Frustrating spins 1/2 and 5/2 on a centred cube

Sites 1…8 have spin s = 1/2; site 9 has spin s = 5/2. H = Σ J Sᵢ·Sⱼ over 20 bonds:
J = 3 on 1–2, 1–4, 1–6, 2–3, 2–7, 3–4, 3–8, 4–5, 5–6, 5–8, 6–7, 7–8
J = 1 on 1–9, 3–9, 5–9, 7–9
J = x on 2–9, 4–9, 6–9, 8–9
As x rises from 0, bound the first point x* at which the ground state's total spin changes.

Bounds are rounded outwards (lower ones down, upper ones up), and the intercepts and slopes of the states' lines are rounded up. Percentages come from the printed bounds.

Write H = A + xB. For x ≤ 0, Lieb–Mattis applies to the sublattices {1,3,5,7} and {2,4,6,8,9}, of spins 4×1/2 = 2 and 4×1/2 + 5/2 = 9/2, so S = 5/2. Let E be the lowest energy with S = 5/2, and F that of the other 6 sectors. Certified diagonalization (<0.1 s) gives, at x = 0:
S | multiplets | energy ≥ | slope ⟨B⟩ ≤
1/2 | 27 | −10.903 | −3.228
3/2 | 56 | −14.892 | −0.011
5/2 | 70 | −18.162 | 4.601
7/2 | 56 | −12.921 | 4.375
9/2 | 28 | −5.887 | 4.322
11/2 | 8 | 3.211 | 4.623
The one sector left out has energy ≥ 13.999.

Split B into solvable pieces, with S(…) summing spins:
  S₉·S(2,4,6,8) ≥ −2×(5/2 + 1) = −7
So B ≥ −7. By Weyl, F ≥ −14.892 − 7x while E's state at x = 0 gives E ≤ −18.161 + 4.601x, so x* ≥ 3.269/11.601 ≥ 0.281.

E and F are concave, so they lie above their chords and below their states' lines ⟨A⟩ + x⟨B⟩. The spin holds while one of E's lines is under F's chords, and has changed once one of F's lines is under E's chords. A coarse scan first finds the spin changed at x = 1, so start there.
x = 1: E ≥ −14.461 with line −14.46 + 0.001x, and F ≥ −15.501 (S = 3/2) with line −13.749 − 1.749x.
  −18.161 + 4.601x minus F's chord is −3.269 at 0 and 1.941 at 1, so x* ≥ 1×3.269/5.21 ≥ 0.62.
  −13.749 − 1.749x minus E's chord is 4.413 at 0 and −1.037 at 1, so x* ≤ 1×4.413/5.45 ≤ 0.81.
x = 0.7: E ≥ −15.156 with line −17.698 + 3.633x, and F ≥ −15.123 (S = 3/2) with line −14.533 − 0.841x.
  [0, 0.7] is safe: at worst, at 0.7, −15.154 < −15.123.
  −17.698 + 3.633x minus F's chord is −0.0319 at 0.7 and 1.436 at 1, so x* ≥ 0.7 + 0.3×0.0319/1.4679 ≥ 0.7065.
  −14.533 − 0.841x minus E's chord is 0.0343 at 0.7 and −0.913 at 1, so x* ≤ 0.7 + 0.3×0.0343/0.9473 ≤ 0.7109.
x = 0.713: E ≥ −15.109 with line −17.6576 + 3.5748x, and F ≥ −15.134 (S = 3/2) with line −14.5125 − 0.8714x.
  −17.6576 + 3.5748x minus F's chord is −0.03224 at 0.7 and 0.0252324 at 0.713, so x* ≥ 0.7 + 0.013×0.03224/0.0574724 ≥ 0.7072.
  −14.5125 − 0.8714x minus E's chord is 0.03352 at 0.7 and −0.0248082 at 0.713, so x* ≤ 0.7 + 0.013×0.03352/0.0583282 ≤ 0.7075.

So 0.7072 ≤ x* ≤ 0.7075. The width is 0.042% of the lower end, and Weyl's bound reached 40% of that end. To first order in x, S = 3/2 would cross at (−14.892 + 18.162)/(4.601 + 0.011) ≈ 0.709. Classical spins start to cant near 0.643. Further diagonalization finds a ground state with S = 3/2 at x = 0.709, 1, 1.5 and 2; S = 5/2 at x = 3, 5 and 10.